Can H₆⁵⁺ as a twisted trigonal prism hold together at any size?

Nuclei 1–3 (charge 1) are at height z = 0.4a, 0.6a from the z axis, at azimuths 15°, 135° and 255°; nuclei 4–6 (charge 1) are at height z = −0.4a, 0.6a from the z axis, at azimuths −15°, 105° and 225°. They are held fixed. An electron in ℝ³, at distances r₁, …, r₆ from them, has H = −½Δ − 1/r₁ − … − 1/r₆ in atomic units. Does its ground energy E(a), plus the nuclear repulsion, ever fall below hydrogen's −0.5? If the charges are multiplied by t, below which t* does some size fall under the scaled atom's −0.5t²?

Bounds are rounded outwards (lower ones down, upper ones up), with coefficients of −1/a² rounded up and sizes after "up to" rounded down. The gap comes from the printed bounds.

The point group D₃ makes all 6 sites equivalent. The repulsion is u/a with u = 3/0.858 + 6/1.04 + 3/1.17 + 3/1.41, which with exact distances is between 13.9 and 14.0. So H₆⁵⁺ can be bound only where B = a(−0.5 − E) exceeds u.

Large a. For any vector field F, ‖∇ψ + Fψ‖² ≥ 0 shows that E is above the least value of W = potential + ½div F − ½F². Take F radial, of size Z(1 − r²/(0.42a)²), within 0.42a of each nucleus Z, and zero elsewhere. There the other charges Z′, at distances xa, attract by at most Φ/a + Gr/a², with Φ = Σ Z′/x and G = Σ Z′/(x(x − 0.42)). So W ≥ −Z²/2 − Φ/a − Gr/a² + (Z²r²/2 − 2Zr)/(0.42a)². Minimizing over r leaves −Z²/2 − Φ/a − (2 + 0.1764G/Z)²/(0.3528a²). Outside, W is harmonic, and it jumps up on leaving a sphere, so it is no lower. With exact distances and Φ and G rounded up, E is above this:
site 1: Φ = 1/0.858 + 2/1.04 + 1/1.17 + 1/1.41 ≈ 4.66 and G = 1/(0.858×0.438) + 2/(1.04×0.619) + 1/(1.17×0.746) + 1/(1.41×0.988) ≈ 7.64, giving −0.5 − 4.66/a − 31.8/a².

Small a. E rises with a (Lieb–Simon) from the united atom's −18, so B ≤ u up to a = 13.9/17.5 ≥ 0.79. Birman–Schwinger floors carry that on. They keep 2 shells of Sturmians a site, and overstate the attraction by giving all later shells the next one's strength, 1/3:
E(0.79) ≥ −6.73 covers a ≤ 13.9/6.23, so up to 2.2.
E(2.2) ≥ −3.76 covers a ≤ 13.9/3.26, so up to 4.2.
From 4.2 on, the large-a formula gives B ≤ 12.3 ≤ 13.9. So no size of this H₆⁵⁺ is bound. With 1 shell the steps only get to 2.4. It takes 2 steps with 2 shells (20 ms) and 2 steps with 3 shells (20 ms).

Charges times t, at size a/t, have t² times the energy and t³ times the repulsion, so t* = sup B/u. (Below it the cluster beats one atom and bare nuclei, though it may still break up in other ways.) The floors below use 14 shells. Between rows E rises, and a²E lies above its chord, being a minimum of functions linear in a. That gives a ceiling on B throughout the stretch from the row before. The last column, from Gaussians, is uncertified.
a | E ≥ | B ≤ | B ≤, throughout | B ≈
0.6 | −7.917 | 4.46 | 4.76 | 4.45
1.2 | −4.958 | 5.35 | 5.35 | 5.35
1.8 | −3.636 | 5.65 | 5.65 | 5.64
2.4 | −2.884 | 5.73 | 5.73 | 5.72
3 | −2.398 | 5.70 | 5.73 | 5.69
3.6 | −2.059 | 5.62 | 5.70 | 5.60
4.8 | −1.620 | 5.38 | 5.62 | 5.36
6 | −1.359 | 5.16 | 5.38 | 5.10
7.2 | −1.196 | 5.02 | 5.16 | 4.90
9.6 | −1.030 | 5.09 | 5.15 | 4.72
12 | −0.9541 | 5.45 | 5.45 | 4.68
14.4 | −0.9173 | 6.01 | 6.01 | 4.67
18 | −0.8571 (large-a formula) | 6.43 | 6.43 | 4.66
Beyond 18, the large-a formula gives B ≤ 6.43. At a = 2.4 a Sturmian trial function has E ≤ −2.88, so B reaches 5.71. The ceiling 6.43 comes from 14.4 ≤ a ≤ 18, where B is really about 4.66, so most of the slack there is in the floors. So 5.71/14 ≤ t* ≤ 6.43/13.9, or t* is in [0.407, 0.463], a gap of 14% of the lower end.